LiB⁷⁺ at a bond length of 3, 5dδ state: a lower bound for an excited state, by cutting at its nodes

An electron moves around two fixed nuclei on the z axis: A, of charge 5, at z = −1.5, and B, of charge 3, at z = 1.5. The boron nucleus is A, not B. The electron's distances are a from A and b from B. In atomic units, without the constant Coulomb energy between A and B,
  H = −∇²/2 + V, with V = −5/a − 3/b.
Use the prolate spheroidal coordinates λ = (a + b)/3 and μ = (a − b)/3, and let p = λ² − μ², so that λ ≥ 1, −1 ≤ μ ≤ 1 and V = 4μ/(3p) − 16λ/(3p). The eigenfunctions with angular momentum 2 about the axis can be taken to be (x + iy)² times a function of λ times a function of μ. E is the energy of the one with two nodes in λ and no nodes in μ, named here by its united-atom limit. Numerically, E ≈ −0.985040 (computed). The task is to prove E ≥ −0.987 without a basis set.

With the factor (x + iy)² taken out, 4.5p(H + 0.987) acts as the sum of
  L = −(λ² − 1)∂²/∂λ² − 6λ∂/∂λ + 4.4415λ² − 24λ and
  M = −(1 − μ²)∂²/∂μ² + 6μ∂/∂μ + 6μ − 4.4415μ².
Let F be L's eigenvalue with two nodes, and G be M's with no nodes. If −0.987 is replaced by a higher energy, F + G falls, because p > 0, and it vanishes at E. So the claim is that F + G ≥ 0. Numerically F ≈ 1.7775 and G ≈ −1.7076, so the two lower bounds can afford to lose 0.0699 between them.

To bound an eigenvalue with n nodes, cut the range at any n points. Vanishing there is n conditions, so by the min–max principle the eigenvalue is at least the lowest of the pieces' own lowest eigenvalues, for functions that vanish at the cuts. Nothing is lost if the cuts are at the true nodes. By Barta's inequality, a piece's lowest eigenvalue is at least the infimum of w = Lφ/φ, or Mφ/φ, for any smooth φ that is positive inside it. Take φ to be exp(−S) times a factor that vanishes at the cuts, with separate coefficients in S on each piece. Each round works on one variable, and first tries moving its cuts, if any are free to move. If there are none, or that wins back too little of the loss, it adds a term instead. The terms to try are drawn at random from a short list, with some constants sized from the computed mean of λ on its outermost piece. They are judged by the total over the pieces, since moving the cuts can share out a gain. Optimized values are only computed. The losses come from the printed numbers, as does the final percentage, which is rounded up.

A hydrogen-like 5d orbital with this energy has its radial nodes at r ≈ 1.55 and 3.43. At that distance from the axis in the midplane, λ = √(1 + 4r²/9), so first cut at λ = 1.4 and 2.5. With only λ in S, some piece has no bound (computed), so include ln(λ) too.
On 1 ≤ λ ≤ 1.4, with φ = (1.4 − λ) exp(−αλ − β ln(λ)),
  w = −β(λ² − 1)/λ² + 6β + (6α − 24)λ + 4.4415λ² − 2β(λ² − 1)/(λ(1.4 − λ)) − 2α(λ² − 1)/(1.4 − λ) + 6λ/(1.4 − λ) − (β/λ + α)²(λ² − 1).
The best choice is α ≈ 5.09 and β ≈ −1.31, for which inf w ≈ 18.1.
On 1.4 ≤ λ ≤ 2.5, with φ = (2.5 − λ)(λ − 1.4) exp(−αλ − β ln(λ)),
  w = −β(λ² − 1)/λ² + 6β + (6α − 24)λ + 4.4415λ² + 2β(3.9 − 2λ)(λ² − 1)/(λ(2.5 − λ)(λ − 1.4)) − (2 + 23.4λ − 14λ²)/((2.5 − λ)(λ − 1.4)) + 2α(3.9 − 2λ)(λ² − 1)/((2.5 − λ)(λ − 1.4)) − (β/λ + α)²(λ² − 1).
The best choice is α ≈ −0.065 and β ≈ 4.95, for which inf w ≈ −3.3.
On λ ≥ 2.5, with φ = (λ − 2.5) exp(−αλ − β ln(λ)),
  w = −β(λ² − 1)/λ² + 6β + (6α − 24)λ + 4.4415λ² + 2β(λ² − 1)/(λ(λ − 2.5)) + 2α(λ² − 1)/(λ − 2.5) − 6λ/(λ − 2.5) − (β/λ + α)²(λ² − 1).
The best choice is α ≈ 2.10 and β ≈ −1.61, for which inf w ≈ −8.0.

μ needs no cut.
On −1 ≤ μ ≤ 1, with φ = exp(−αμ),
  w = −α²(1 − μ²) + (6 − 6α)μ − 4.4415μ².
The best choice is α ≈ 1.000, for which inf w ≈ −4.44.

Round 1. The bounds lose 9.8 on F and 2.7 on G, so work on F. The lowest piece is λ ≥ 2.5. A piece's level rises as it shrinks, so adjust the cuts numerically, towards equal bounds. Rounded, the new cuts are at λ = 1.74 and 3.029, and inf w on the pieces is 1.35, 1.30 and 1.34.

Round 2. The bounds lose 0.48 on F and 2.7 on G, so work on G. The best S is about μ, for which w is −3.8, −1.9, −1.0, −1.6 and −3.2 at μ = −0.9, −0.5, 0, 0.4 and 0.8. Try another term in S:
  term | inf w
  μ³ | −4.441
  ln(2 + μ) | −2.158
  1/(2 − μ) | −1.807
Keep 1/(2 − μ), so that S = αμ + β/(2 − μ).

Round 3. The bounds lose 0.48 on F and 0.099 on G, so work on F. An attempt to move the cuts gains little. The piece whose bound is furthest below its own computed level is λ ≥ 3.029, where the best S is about 2.1074λ − 2.3 ln(λ), for which w is 48.89, 2.22, 2.24, 9.43 and 24.68 at λ = 3.1, 3.7, 4.9, 7.9 and 13.8. Try another term in S:
  term | inf w on each piece
  1/(5 + λ) | 1.47, 1.31, 2.26
  ln(5 + λ) | 1.47, 1.31, 2.40
  ln(1 + λ) | 1.47, 1.31, 2.43
Keep ln(1 + λ), which has the highest total, so that S = αλ + β ln(λ) + γ ln(1 + λ).

Round 4. The bounds lose 0.47 on F and 0.099 on G, so work on F. The lowest piece is 1.74 ≤ λ ≤ 3.029. A piece's level rises as it shrinks, so adjust the cuts numerically, towards equal bounds. Rounded, the new cuts are at λ = 1.7306 and 2.9983, and inf w on the pieces is 1.743, 1.747 and 1.743.

Round 5. The bounds lose 0.035 on F and 0.099 on G, so work on G. The best S is about 1.7503μ − 2.8/(2 − μ), for which w is −1.769, −1.744, −1.803, −1.397 and 1.709 at μ = −0.9, −0.5, 0, 0.4 and 0.8. Try another term in S:
  term | inf w
  ln(2 + μ) | −1.7370
  μ⁶ | −1.7702
  1/(2 + μ) | −1.7432
Keep ln(2 + μ), so that S = αμ + β/(2 − μ) + γ ln(2 + μ).

Round 6. The bounds lose 0.035 on F and 0.029 on G, so work on F. An attempt to move the cuts gains little. The piece whose bound is furthest below its own computed level is λ ≥ 2.9983, where the best S is about 1.8102λ − 13.17 ln(λ) + 15 ln(1 + λ), for which w is 6.016, 1.744, 1.745, 6.421 and 65.452 at λ = 3.1, 3.7, 4.9, 7.9 and 13.8. Try another term in S:
  term | inf w on each piece
  ln(5 + λ) | 1.7544, 1.7480, 1.7646
  λ² | 1.7550, 1.7480, 1.7425
  1/(1 + λ) | 1.7533, 1.7480, 1.7812
On the unbounded piece, λ² or λ³ would send w to −∞, so neither is ever used there, and the last entry in such a row is just the old bound.
Keep 1/(1 + λ), which has the highest total, so that S = αλ + β ln(λ) + γ ln(1 + λ) + δ/(1 + λ).

The bounds are now about 1.7480 and −1.7370, whose sum is safely positive. So it is enough to prove F ≥ 1.743 and G ≥ −1.743. On each piece, try subsets of the terms, and keep the fewest that leave room for rounding. Round their coefficients one at a time, optimizing the rest again. With these rounded coefficients, each piece's inequality is one for a polynomial on an interval, and is proved by Bernstein subdivision:
  1 ≤ λ ≤ 1.7306: φ = (1.7306 − λ) exp(−S) with S = 5.445λ − 11.5 ln(1 + λ) − 10/(1 + λ) gives w ≥ 1.743
  1.7306 ≤ λ ≤ 2.9983: φ = (2.9983 − λ)(λ − 1.7306) exp(−S) with S = 2.0944λ − 0.62 ln(1 + λ) + 0.4/(1 + λ) gives w ≥ 1.743
  λ ≥ 2.9983: φ = (λ − 2.9983) exp(−S) with S = 2.093λ − 34.3 ln(λ) + 32 ln(1 + λ) − 40/(1 + λ) gives w ≥ 1.743
  −1 ≤ μ ≤ 1: φ = exp(−S) with S = 1.38μ − 1.7/(2 − μ) + 0.3 ln(2 + μ) gives w ≥ −1.743
Hence F + G ≥ 0, and E ≥ −0.987, which is within 0.20% of the computed E.